Is there a gap in a qubit chain with the move 001 ↔ 100?

Each site of an infinite chain has the states |0⟩, |1⟩, and H = Σhᵢ, where hᵢ acts on 3 consecutive sites as P₁ + P₂, with orthogonal projectors on
P₁: |001⟩ + 2|100⟩
P₂: |010⟩
Bound Δ, the infimum of the positive spectrum over all finite defects and domain walls between zero-energy states.

All bounds are rounded outwards (lower ones down, upper ones up).

The moves conserve the count N(1). Up to period 3, the repeating patterns on which no term acts are 0, 1 and 011.

Upper bounds. H maps a finite defect in such patterns only to other shapes and positions of it, and any positive level among these is at least Δ (z is the Bloch phase per step, tried at ±1). A search of hundreds of defects for low levels gave these examples:
- …000 1 000… only hops, in steps of 2. On it 5H = 10 + 2z + 2z⁻¹. At z = −1 this is 6/5.
- …110110 0 011011… and …101101 00 101101… form a closed class, which travels in steps of 3. On it 5H = [[5,2+2z⁻¹], [2+2z,15]]. At z = 1 the lowest level is (10 − √41)/5 ≤ 0.7194.
- …111 00 111… only hops, in steps of 1. On it 5H = 5 + 2z + 2z⁻¹. At z = −1 this is 1/5.
- …000 111… reaches more than 1000 shapes. Keeping 3, 10, 40, 200, 1000 of them, always adding the narrowest neighbour (widths up to 4, 7, 10, 13, 17), and minimizing ⟨H²⟩/⟨H⟩, which ignores zero modes, gives Δ ≤ 0.181, 0.114, 0.112, 0.112, 0.112.

On 4 sites, h₁+h₂ splits the strings on which it acts into connected classes:
0001 0100: [[1,2], [2,9]]/5, characteristic polynomial 5x² − 10x + 1, eigenvalues (5 − 2√5)/5, (5 + 2√5)/5
0010 1000: [[6,2], [2,4]]/5, characteristic polynomial 5x² − 10x + 4, eigenvalues (5 − √5)/5, (5 + √5)/5
0011 1001 1100: [[1,2,0], [2,5,2], [0,2,4]]/5, eigenvalues 0, 3/5, 7/5
0101 (and 1 more with this spectrum): 1

On 5 sites, h₁+h₂+h₃ has these classes:
00001 00100 10000 (and 2 more with this spectrum): [[1,2,0], [2,10,2], [0,2,4]]/5, characteristic polynomial 25x³ − 75x² + 46x − 4, eigenvalues 0.104, 0.701, 2.19
00010 01000: [[6,2], [2,9]]/5, eigenvalues 1, 2
00101 10001 10100: [[6,2,0], [2,5,2], [0,2,9]]/5, eigenvalues 3/5, 7/5, 2
00111 10011 11001 11100: [[1,2,0,0], [2,5,2,0], [0,2,5,2], [0,0,2,4]]/5, characteristic polynomial x(x − 1)(25x² − 50x + 17), eigenvalues 0, (5 − 2√2)/5, 1, (5 + 2√2)/5
01010: 2
01011 (and 2 more with this spectrum): 1

Lower bounds. Let εₘ be the least nonzero level of m consecutive terms with open ends. Terms more than 2 apart commute, so their products are ≥ 0, and ‖h‖ ≤ 1. Squaring the block and adding its translates, as Knabe did, then gives Δ ≥ (mεₘ − 2²)/(m − 2), which no length below makes positive. A semidefinite program also looks for a γ for which H² − γH splits into positive m-term pieces and positive distant products, so Δ ≥ γ.
m | largest matrix | εₘ ≥ | in the class of | unknowns in the program | γ | seconds
3 | 4 | 0.1039 | 00001 | 11 | fails (≈ −0.79) | 0.04
4 | 6 | 0.0201 | 001110 | 37 | fails (≈ −0.021) | 0.04
5 | 10 | 0.00460 | 0011110 | 109 | none | 0.06
6 | 15 | 0.00111 | 00111110 | 305 | none | 0.1
7 | 21 | 0.000275 | 001111110 | 842 | none | 0.4
8 | 35 | 0.00006 | 0011111110 | 2329 | none | 3
9 | 56 | 0.00001 | 00111111110 | 6488 | none | 37

So Δ ≤ 0.112, and none of these lower bounds is positive.